Local energies for hard-core bosons on a graph of eight sites and ten bonds

The bonds ⟨ij⟩ are 1–2, 1–3, 2–4, 3–5, 3–6, 4–5, 4–6, 5–7, 6–8, 7–8. N bosons, at most one to a site, have H = Σ [V nᵢnⱼ − t(bᵢ†bⱼ + bⱼ†bᵢ)]. Enclose the lowest eigenvalue E₀ for
  (a) N = 2; t = 1; V = 6
  (b) N = 2; t = 3; V = −1
  (c) N = 2; t = 1; V = −1

Bounds are rounded outwards (lower ones down, upper ones up). Percentages come from the rounded numbers as printed.

(a) No off-diagonal element is positive, so by Perron–Frobenius some ground state is nonnegative and has every symmetry. Up to the site permutations (1 7 2 8)(3 5 4 6) and (1 2)(3 4), the amplitudes (with their weights) are ψ₁ on 11000000 (2), ψ₂ on 10100000 (4), ψ₃ on 10010000 (4), ψ₄ on 10001000 (8), ψ₅ on 10000010 (4), ψ₆ on 00110000 (2), ψ₇ on 00101000 (4). The weight w counts the configurations that share an amplitude. H is symmetric for the squared norm Σ wψ², and ⟨H⟩ = Σ wψ(Hψ)/Σ wψ². On the amplitudes, H acts as
  (Hψ)₁ = 6ψ₁ − 2ψ₃
  (Hψ)₂ = 6ψ₂ − ψ₃ − 2ψ₄
  (Hψ)₃ = −ψ₁ − ψ₂ − 2ψ₄ − ψ₆
  (Hψ)₄ = −ψ₂ − ψ₃ − ψ₄ − ψ₅ − ψ₇
  (Hψ)₅ = −2ψ₄ − 2ψ₅
  (Hψ)₆ = −2ψ₃ − 4ψ₇
  (Hψ)₇ = −2ψ₄ − 2ψ₆ + 6ψ₇
The row sums are 4, 3, −5, −5, −4, −6, 2, so E₀ ≥ −6 (Gershgorin).

For any positive ψ, the lowest level is a weighted average of the entry-by-entry ratios Hψ/ψ, as the overlap of ψ with that nonnegative ground state shows. So the least ratio is a lower bound (Barta), while ⟨H⟩ is an upper bound. ψ = (1, 1, 2, 2, 2, 2, 1) gives Hψ = (2, 0, −8, −8, −8, −8, −2), with ratios 2, 0, −4, −4, −4, −4, −2. The least gives E₀ ≥ −4, and ⟨H⟩ = (4 − 64 − 128 − 64 − 32 − 8)/(2 + 4 + 16 + 32 + 16 + 8 + 4) = −146/41 ≤ −3.5609.

ψ = (2, 3, 9, 10, 12, 9, 4) gives Hψ = (−6, −11, −34, −38, −44, −34, −14), with ratios of about −3, −3.67, −3.78, −3.8, −3.67, −3.78, −3.5. The least gives E₀ ≥ −19/5 = −3.8, and ⟨H⟩ = (−24 − 132 − 1224 − 3040 − 2112 − 612 − 224)/(8 + 36 + 324 + 800 + 576 + 162 + 64) = −3684/985 ≤ −3.7401.

ψ = (11, 17, 51, 56, 64, 51, 22) gives Hψ = (−36, −61, −191, −210, −240, −190, −82), with ratios of about −3.27, −3.59, −3.75, −3.75, −3.75, −3.73, −3.73. The least gives E₀ ≥ −15/4 = −3.75, and ⟨H⟩ = (−792 − 4148 − 38964 − 94080 − 61440 − 19380 − 7216)/(242 + 1156 + 10404 + 25088 + 16384 + 5202 + 1936) ≤ −3.7413.

Hence −3.75 ≤ E₀ ≤ −3.7413, a gap of 0.23% of the trial energy's depth below the best unsymmetrized configuration (at 0). Numerically (uncertified) E₀ ≈ −3.74149, so the lower bound has 98% of the slack.

(b) Now
  (Hψ)₁ = −ψ₁ − 6ψ₃
  (Hψ)₂ = −ψ₂ − 3ψ₃ − 6ψ₄
  (Hψ)₃ = −3ψ₁ − 3ψ₂ − 6ψ₄ − 3ψ₆
  (Hψ)₄ = −3ψ₂ − 3ψ₃ − 3ψ₄ − 3ψ₅ − 3ψ₇
  (Hψ)₅ = −6ψ₄ − 6ψ₅
  (Hψ)₆ = −6ψ₃ − 12ψ₇
  (Hψ)₇ = −6ψ₄ − 6ψ₆ − ψ₇
The row sums are −7, −10, −15, −15, −12, −18, −13, so E₀ ≥ −18.

ψ = (2, 3, 4, 4, 3, 6, 5) gives Hψ = (−26, −39, −57, −57, −42, −84, −65), with ratios −13, −13, −14.25, −14.25, −14, −14, −13. The least gives E₀ ≥ −57/4 = −14.25, and ⟨H⟩ = (−104 − 468 − 912 − 1824 − 504 − 1008 − 1300)/(8 + 36 + 64 + 128 + 36 + 72 + 100) = −510/37 ≤ −13.7837.

ψ = (7, 10, 14, 14, 11, 20, 16) gives Hψ = (−91, −136, −195, −195, −150, −276, −220), with ratios of about −13, −13.6, −13.93, −13.93, −13.64, −13.8, −13.75. The least gives E₀ ≥ −195/14 ≥ −13.9286, and ⟨H⟩ = (−1274 − 5440 − 10920 − 21840 − 6600 − 11040 − 14080)/(98 + 400 + 784 + 1568 + 484 + 800 + 1024) ≤ −13.8026.

ψ = (21, 31, 44, 44, 34, 63, 50) gives Hψ = (−285, −427, −609, −609, −468, −864, −692), with ratios of about −13.57, −13.77, −13.84, −13.84, −13.76, −13.71, −13.84. The least gives E₀ ≥ −609/44 ≥ −13.8410, and ⟨H⟩ = (−11970 − 52948 − 107184 − 214368 − 63648 − 108864 − 138400)/(882 + 3844 + 7744 + 15488 + 4624 + 7938 + 10000) ≤ −13.8040.

Hence −13.8410 ≤ E₀ ≤ −13.8040, a gap of 0.29% of the trial energy's depth below the best unsymmetrized configuration (at −1). Numerically E₀ ≈ −13.8043, so the lower bound has over 99% of the slack.

(c) Now
  (Hψ)₁ = −ψ₁ − 2ψ₃
  (Hψ)₂ = −ψ₂ − ψ₃ − 2ψ₄
  (Hψ)₃ = −ψ₁ − ψ₂ − 2ψ₄ − ψ₆
  (Hψ)₄ = −ψ₂ − ψ₃ − ψ₄ − ψ₅ − ψ₇
  (Hψ)₅ = −2ψ₄ − 2ψ₅
  (Hψ)₆ = −2ψ₃ − 4ψ₇
  (Hψ)₇ = −2ψ₄ − 2ψ₆ − ψ₇
The row sums are −3, −4, −5, −5, −4, −6, −5, so E₀ ≥ −6.

ψ = (2, 3, 4, 4, 3, 6, 5) gives Hψ = (−10, −15, −19, −19, −14, −28, −25), with ratios of about −5, −5, −4.75, −4.75, −4.67, −4.67, −5. The least gives E₀ ≥ −5, and ⟨H⟩ = (−40 − 180 − 304 − 608 − 168 − 336 − 500)/(8 + 36 + 64 + 128 + 36 + 72 + 100) = −178/37 ≤ −4.8108.

ψ = (6, 9, 11, 11, 8, 16, 14) gives Hψ = (−28, −42, −53, −53, −38, −78, −68), with ratios of about −4.67, −4.67, −4.82, −4.82, −4.75, −4.875, −4.86. The least gives E₀ ≥ −39/8 = −4.875, and ⟨H⟩ = (−336 − 1512 − 2332 − 4664 − 1216 − 2496 − 3808)/(72 + 324 + 484 + 968 + 256 + 512 + 784) = −4091/850 ≤ −4.8129.

ψ = (30, 45, 57, 57, 41, 86, 75) gives Hψ = (−144, −216, −275, −275, −196, −414, −361), with ratios of about −4.8, −4.8, −4.82, −4.82, −4.78, −4.81, −4.81. The least gives E₀ ≥ −275/57 ≥ −4.8246, and ⟨H⟩ = (−8640 − 38880 − 62700 − 125400 − 32144 − 71208 − 108300)/(1800 + 8100 + 12996 + 25992 + 6724 + 14792 + 22500) = −1141/237 ≤ −4.8143.

Hence −4.8246 ≤ E₀ ≤ −4.8143, a gap of 0.27% of the trial energy's depth below the best unsymmetrized configuration (at −1). Numerically E₀ ≈ −4.8144, so the lower bound has over 99% of the slack.